Moment hierarchy for the spin-1 Heisenberg model on a four-coordinated hexagonal net, J = (1, 1)

Spins 1 sit on an infinite four-coordinated hexagonal net. Its 3D cell has six sites (A1 to A6), and A5(0,0,−1) is A5 shifted by (0,0,−1) cells. Each cell's twelve bonds form two symmetry classes:
class 1, J₁ = 1: A1–A2, A1–A5, A2–A5(0,0,−1), A3–A4, A3–A6, A4–A6(0,0,1) (making chains)
class 2, J₂ = 1: A1–A4(−1,0,0), A1–A4(−1,0,−1), A2–A3, A2–A3(0,0,−1), A5–A6(0,1,0), A5–A6(0,1,1) (making chains)
H = Σ J Sᵢ·Sⱼ counts each bond once, with ħ = 1. Bound the ground-state energy per site, e.

Bounds and proved ranges are rounded outwards (lower ends down, upper ends up), and a tiny safety margin can shift even round values. Gaps and percentages come from the printed numbers.

Let c₁, c₂ be the means of ⟨S·S⟩ over each class. Then e = c₁ + c₂. Squares give a first bound. Their four-spin terms cancel by S×S = iS, and an unbonded pair is given its extreme S·S.
Let S be A1's spin, and L₁ the sum over A2, A5 and L₂ the sum over A4(−1,0,0), A4(−1,0,−1). For U = −5S − L₁ − L₂ + iS×(L₁ + L₂) and V = 5 + S·(L₁ + L₂),
  0 ≤ U†·U + V² = 75 + 27S·L₁ + 27S·L₂ + 3L₁² + 6L₁·L₂ + 3L₂².
On average S·L₁ = 2c₁, S·L₂ = 2c₂, L₁² ≤ 6, L₁·L₂ ≤ 4 and L₂² ≤ 6, so 54c₁ + 54c₂ ≥ −135.
Multiplying by 1/54 gives e ≥ −2.5000.

Any state bounds e from above. These repeat a unit along the given cell vectors, perhaps with commuting or disjoint gates on top, so that interval arithmetic can evaluate them on the infinite lattice.
optimized unit | repeated by | e ≤
24 unentangled spins | (1,0,0) (0,1,0) (0,0,4) | −1.5731
24 spins with 48 commuting gates exp(−iθSᶻSᶻ), one a bond, in local axes | (1,0,0) (0,1,0) (0,0,4) | −1.8374
three 8-site clusters | (1,0,0) (0,1,0) (0,0,4) | −1.7412
three 8-site clusters joined by six 3-site and three 2-site gates | (1,0,0) (0,1,0) (0,0,4) | −1.8383

The matrix ⟨P†Q⟩ over any list of operators is positive semidefinite in every state. A ground state averaged over symmetries keeps its energy, so entries can be equated under translations and 12 point operations, and many vanish or coincide by spin symmetries and time reversal. Optimizing over the remaining entries, or moments, is a semidefinite program, whose dual certificate is verified in interval arithmetic. The list is centred on A1, with 1 included, and reach is the sum of an operator's sites' distances from the centre, in bonds. For example, with A1, A2, A4(−1,0,0) as sites 0 to 2, the matrix's real part, summed over components, includes
P \ Q | S₀ | S₁ | S₂ | iS₀×S₁ | iS₀×S₂
S₀ | 2 | c₁ | c₂ | −c₁ | −c₂
S₁ | c₁ | 2 | ⟨S₁·S₂⟩ | c₁ | 0
S₂ | c₂ | ⟨S₁·S₂⟩ | 2 | 0 | c₂
iS₀×S₁ | −c₁ | c₁ | 0 | 4 − c₁ − ⟨(S₀·S₁)²⟩ | 2⟨S₁·S₂⟩ − Re⟨(S₀·S₁)(S₀·S₂)⟩
iS₀×S₂ | −c₂ | 0 | c₂ | 2⟨S₁·S₂⟩ − Re⟨(S₀·S₁)(S₀·S₂)⟩ | 4 − c₂ − ⟨(S₀·S₂)²⟩

rung | operators added (how many) | moments | e ≥ | relative gap to −1.8383 | uncertified c₁, c₂ | seconds
1 | Sᵢ to reach 1 (5) | 6 | −4.0001 | 118% | −2.00, −2.00 | <0.1
2 | Sᵢ to reach 3 (39) | 80 | −3.2684 | 78% | −1.48, −1.79 | <0.1
3 | Sᵢ·Sⱼ on bonds to reach 4 (21) | 131 | −3.2684 | 78% | −1.48, −1.79 | <0.1
4 | Sᵢ×Sⱼ on bonds to reach 5 (47) | 413 | −2.1130 | 15% | −0.99, −1.13 | 0.2
5 | rank-2 SᵢSⱼ on bonds to reach 4 (21) | 413 | −2.1130 | 15% | −0.99, −1.13 | 0.2
6 | products of spins two steps apart to reach 3 (84) | 1226 | −2.0796 | 13% | −0.97, −1.11 | 1
7 | three-spin products to reach 2 (24) | 1339 | −2.0661 | 12% | −0.95, −1.12 | 1
8 | Sᵢ to reach 5 (145); Sᵢ·Sⱼ on bonds to reach 8 (117); Sᵢ×Sⱼ on bonds to reach 6 (53); rank-2 SᵢSⱼ on bonds to reach 6 (53); three-spin products to reach 3 (72) | 4386 | −2.0454 | 11% | −0.94, −1.11 | 32
Rank 2 is the symmetric traceless part of the tensor product, and pairs two steps apart get all three products. Three-spin products live on connected triples, as Sᵢ(Sⱼ·Sₖ) and Sᵢ·(Sⱼ×Sₖ). The levels of a two-arm star require 2c₂ ≥ −3, but rungs 1, 2 and 3 have −4.00, −3.58 and −3.58. Rung 4 has −2.26.

Starting from rung 7's −2.0661, each group of operators is either dropped or extended by one shell, and the extensions' gains were used to choose rung 8:
operators | e ≥ if dropped | next reach (how many) | moments | e ≥ if extended
Sᵢ | −2.1995 | 4 (79) | 1786 | −2.0610
Sᵢ·Sⱼ on bonds | −2.0946 | 5 (47) | 1574 | −2.0654
Sᵢ×Sⱼ on bonds | −2.1889 | 6 (53) | 1469 | −2.0655
rank-2 SᵢSⱼ on bonds | −2.0661 | 5 (47) | 1574 | −2.0661
products of spins two steps apart | −2.0933 | 4 (216) | 3036 | −2.0576
three-spin products | −2.0796 | 3 (72) | 1861 | −2.0562
Dropping Sᵢ costs most, 0.1334 or 59% of that rung's gap. Of the extensions that were run, that of three-spin products gains most, 0.0099 or 4.3% of that rung's gap.

Rung 8 raises the −2.5000 worked out above to −2.0454, with a separate certificate that isn't printed. So −2.0454 ≤ e ≤ −1.8383, which is 0.2652 to 0.4723 below the unentangled state's −1.5731. Diagonalizing 12 sites with periods (1,0,0) (0,1,0) (0,0,2) gives an uncertified −1.9711. Minimizing and maximizing a mean under rung 7 and e ≤ −1.8383 bounds it too.
symmetry-averaged mean | rung 8, uncertified | best trial state | proved range
c₁ | −0.939 | −1.001 | −1.323 to −0.434
c₂ | −1.106 | −0.837 | −1.404 to −0.515
S·S on A1–A2(0,0,1) (2 steps) | 0.104 | not run | −0.665 to 0.769
S·S on A1–A1(0,0,1) (2 steps) | 0.518 | not run | −0.586 to 0.996
S·S on A1–A2(0,0,−1) (3 steps) | −0.782 | not run | −1.411 to 0.550
S·S on A1–A4(−1,0,1) (3 steps) | −0.155 | not run | ≥ −1.310
S·S on A1–A2(0,0,2) (4 steps) | 0.658 | not run | not run

At other values of the spin S, rung 7 and a state with commuting gates, its repeating unit and angles chosen afresh for each row, give these bounds, beside the rung's uncertified means, all divided by S²:
S | e/S² ≥ | e/S² ≤ | relative gap | c₁ | c₂ | S·S on A1–A2(0,0,1)
1/2 | −2.5255 | −2.1195 | 19% | −1.16 | −1.36 | 0.14
3/2 | −1.9127 | −1.7472 | 9.5% | −0.87 | −1.04 | 0.10
2 | −1.8385 | −1.7028 | 8.0% | −0.84 | −1.00 | 0.10
5/2 | −1.7951 | −1.6765 | 7.1% | −0.82 | −0.98 | 0.10
3 | −1.7667 | −1.6590 | 6.5% | −0.80 | −0.96 | 0.10